Orientation of fluorostannane in 60 kV/cm and 1500 GW/cm²

Treat fluorostannane (SMILES [F][SnH3]) as a rigid symmetric top with B = 7.411 GHz. A static field of 60 kV/cm acts on its dipole of 2.94 D, and a nonresonant laser of 1500 GW/cm², polarized along that field, acts on its polarizability anisotropy of −0.58 Å³ (B3LYP/def2-SVPD). The coupling is 0.5034 GHz per D·kV/cm and 0.3163 GHz per Å³·GW/cm². In units of B, rounded, with constants dropped and nuclear spin ignored,

H = J² − 12 cos θ + 37.1 cos²θ,

where θ is the angle between axis and field. The angular momentum J has projection M = 1 on the field and K = 0 on the axis. Bound the lowest energy E in this sector, and its ⟨cos θ⟩. All claims are about this model, not about experiment.

Bounds, including derived ones and the tabulated min U and max U, are rounded outwards (lower ones down, upper ones up). Slacks come from the printed numbers.

Put c = cos θ and write the state's θ dependence as (1 − c²)^(1/2)f(c). Then H takes f to −(1 − c²)f″ + 4cf′ + (2 − 12c + 37.1c²)f. Dropping the derivatives gives E ≥ 1.02, from c = 0.162. The field-free state f = 1 has ⟨c⟩ = 0 and ⟨c²⟩ = 0.2, so E ≤ 9.420.

For f = exp(∫W dc) the local energy is

U = 2 − 12c + 37.1c² + 4cW − (1 − c²)(W′ + W²),

and Barta's inequalities put E between its least and greatest values on [−1, 1]. The least is concave in W, so finding a good polynomial W is a convex problem.

W = 1.002 − 4.25c gives U ≈ 5.246 + 0.525c − 1.2085c² − 8.517c³ + 18.0625c⁴, with minima 5.178 at c = −0.16 and 5.180 at c = 0.39.

W = 0.989 − 4.22c − 0.15c² gives U ≈ 5.2419 + 0.6032c − 0.5336c² − 10.5132c³ + 17.4892c⁴ + 1.266c⁵ + 0.0225c⁶, with minima 5.182 at c = −0.14 and 5.183 at c = 0.42.

W = 1.0108 − 4.3946c + 0.505c² − 1.49c³ gives U ≈ 5.37288 − 0.08268c + 0.2853c² + 1.59661c³ − 3.44752c⁴ − 5.94583c⁵ + 11.13083c⁶ − 1.5049c⁷ + 2.2201c⁸, with minima 5.3690 at c = −0.37, 5.3687 at c = 0.09 and 5.3684 at c = 0.55.

In the table, Ritz's upper bound uses a polynomial f of one degree more than W. Degree 25 gives E ≤ 5.39558103, which is 4.02 below the field-free state's energy. Slack is the distance from min U up to that bound, relative to 4.02. The moments are those of the dual optimum, an uncertified distribution on the lowest points of U.

degree of W | min U | slack | max U | Ritz | ⟨c⟩ | ⟨c²⟩ | time
0 | 1.0 | 109% | 52 | 7.5 | 0.146 | 0.021 | 30 ms
1 | 5.17 | 5.6% | 31 | 5.93 | 0.167 | 0.103 | 50 ms
2 | 5.18 | 5.4% | 31 | 5.51 | 0.167 | 0.103 | 60 ms
3 | 5.368 | 0.69% | 22 | 5.430 | 0.169 | 0.107 | 90 ms
5 | 5.3908 | 0.12% | 17 | 5.39634 | 0.169 | 0.107 | 100 ms
7 | 5.39459 | 0.025% | 12.7 | 5.3955879 | 0.169 | 0.107 | 200 ms
10 | 5.39537 | 0.0052% | 10.9 | 5.39558103 | 0.169 | 0.107 | 400 ms

The state of degree 25 has ⟨c⟩ = 0.169 and ⟨c²⟩ = 0.107. Altogether 5.39537 ≤ E ≤ 5.39558103, or about 39.99 GHz for fluorostannane. Barta's lower bound is closer than Ritz's upper one at degree 1 and 3. The constant W = 12/4 would make U flat, and the bound exact, if the cos²θ coupling were W² ≈ 9.00 in place of −37.1.

E is concave in the coupling x = 12 of cos θ, with slope −⟨cos θ⟩. Lower bounds on either side (each from its own W), with the Ritz bound at x (rounded up), therefore enclose the slope. W of degree 0 gives E ≥ −1 at x = −18 and E ≥ −9 at 42, so (−1 − 6)/30 ≤ ⟨cos θ⟩ ≤ (6 + 9)/30, or −0.24 ≤ ⟨cos θ⟩ ≤ 0.50. W of degree 1 gives E ≥ 6.1 at x = 2 and E ≥ 2.8 at 22, so (6.1 − 5.4)/10 ≤ ⟨cos θ⟩ ≤ (5.4 − 2.8)/10, or 0.07 ≤ ⟨cos θ⟩ ≤ 0.26. W of degree 10 gives E ≥ 5.41223 at x = 11.9 and E ≥ 5.37836 at 12.1, so (5.41223 − 5.39559)/0.1 ≤ ⟨cos θ⟩ ≤ (5.39559 − 5.37836)/0.1, or 0.1664 ≤ ⟨cos θ⟩ ≤ 0.1723. The mean dipole of fluorostannane along the field is between 0.489 and 0.507 D.

Gaps and ratios use the printed bounds unless stated. Intermediate decimals and uncertified values are each rounded from full precision. The final lower bound is the table's at degree 10.